A ground-state bootstrap for a spin-½ chain of period two with XIZ, YYZ, ZYY and ZIX terms

Each cell n ∈ ℤ has two spins ½, with Pauli matrices (Xₙ, Yₙ, Zₙ) and (X′ₙ, Y′ₙ, Z′ₙ), and

H = Σₙ [X′ₙZ′ₙ₊₁ + 1.5 Y′ₙYₙ₊₁Z′ₙ₊₁ + 2 Z′ₙYₙ₊₁Y′ₙ₊₁ + 0.25 ZₙXₙ₊₁].

Without a trial state, bound ⟨ZₙXₙ₊₁⟩ and the energy per cell, e, in every translation-invariant ground state.

Bounds are rounded outwards (lower ones down, upper ones up). Widths and percentages come from the printed bounds.

A ground state is stationary and no local operator A can lower its energy, so ⟨[H, A]⟩ = 0 and ⟨A†[H, A]⟩ ≥ 0. For example,

[H, Xₙ] = 2i(0.25YₙXₙ₊₁ − 1.5Y′ₙ₋₁ZₙZ′ₙ − 2Z′ₙ₋₁ZₙY′ₙ),
[H, Zₙ] = 2i(−0.25Zₙ₋₁Yₙ + 1.5Y′ₙ₋₁XₙZ′ₙ + 2Z′ₙ₋₁XₙY′ₙ),
[H, X′ₙ] = 2i(X′ₙ₋₁Y′ₙ + 1.5Y′ₙ₋₁YₙY′ₙ − 2Z′ₙ₋₁YₙZ′ₙ + 2Y′ₙYₙ₊₁Y′ₙ₊₁ − 1.5Z′ₙYₙ₊₁Z′ₙ₊₁),
[H, Z′ₙ] = 2i(−Y′ₙZ′ₙ₊₁ + 2Z′ₙ₋₁YₙX′ₙ + 1.5X′ₙYₙ₊₁Z′ₙ₊₁).

A semidefinite program over locally translation-invariant density matrices on five spins (ordered 1, 1′, 2, …) gives only ⟨ZₙXₙ₊₁⟩ ≤ 0.708. Each line adds one equation, or the real part of one inequality, rescaled and with its strings translated to the origin. It was picked for its gain and brevity, from up to 12 violated ones tried at that step. Its value at the previous optimum and the program's new bound follow. Any last steps that gained almost nothing are left out.
- A = Y₁: ⟨Z₁X₂⟩ ≤ 0 (was 0.71), and now ⟨ZₙXₙ₊₁⟩ ≤ 0.001.

Starting afresh from e ≤ 3.809:
- A = Z₁X′₁: ⟨Z₁X₂ + 4X′₁Z′₂ + 6Y′₁Y₂Z′₂ + 8Z′₁Y₂Y′₂⟩ ≤ 0 (was 15.23), and now e ≤ 0.001.
The short conditions tried left ⟨ZₙXₙ₊₁⟩ ≥ −0.708 almost or wholly unchanged.

The state may be averaged over complex conjugation and over the Pauli strings that commute with H, which settles many equations. With the remaining ones that fit the window (for single strings A within it), and the inequalities of all A on k adjacent spins, the bounds are as follows. Widths are those of e, relative to the estimate |e| ≈ 2.40554 from the trial state below.

spins | k | equations | ⟨ZₙXₙ₊₁⟩ | e | width / |e| | time
4 | 1 | 3 | −1 to 0.001 | −3.814 to 0.001 | 159% | 0.08 s
5 | 2 | 8 | −0.708 to 0.001 | −3.809 to 0.001 | 158% | 0.2 s
6 | 3 | 21 | −0.543 to −0.027 | −2.6552 to −1.861 | 33% | 3 s

A matrix-product state of bond dimension 32 has ⟨ZₙXₙ₊₁⟩ = −0.1693 and proves e ≤ −2.40554. On six spins:

conditions | ⟨ZₙXₙ₊₁⟩
equations only | −0.708 to 0.708
equations, k = 1 | −0.708 to 0.001
equations, k = 2 | −0.708 to 0.001
equations, k = 3 | −0.543 to −0.027
e ≤ −2.40554 only | −0.535 to 0.387
equations, k = 3, e ≤ −2.40554 | −0.465 to −0.027

The interval from commutators, of width 0.516, is 1.8 times narrower than the one from the trial energy, of width 0.922. On six spins positivity alone gives e ≥ −2.6615, and commutators raise that to −2.6552, closing about 2% of its gap to −2.40554. Without a trial state, the best bounds are −0.543 ≤ ⟨ZₙXₙ₊₁⟩ ≤ −0.027 and −2.6552 ≤ e ≤ −1.861. They come from the first table's row for six spins. The programs' certificates are not printed.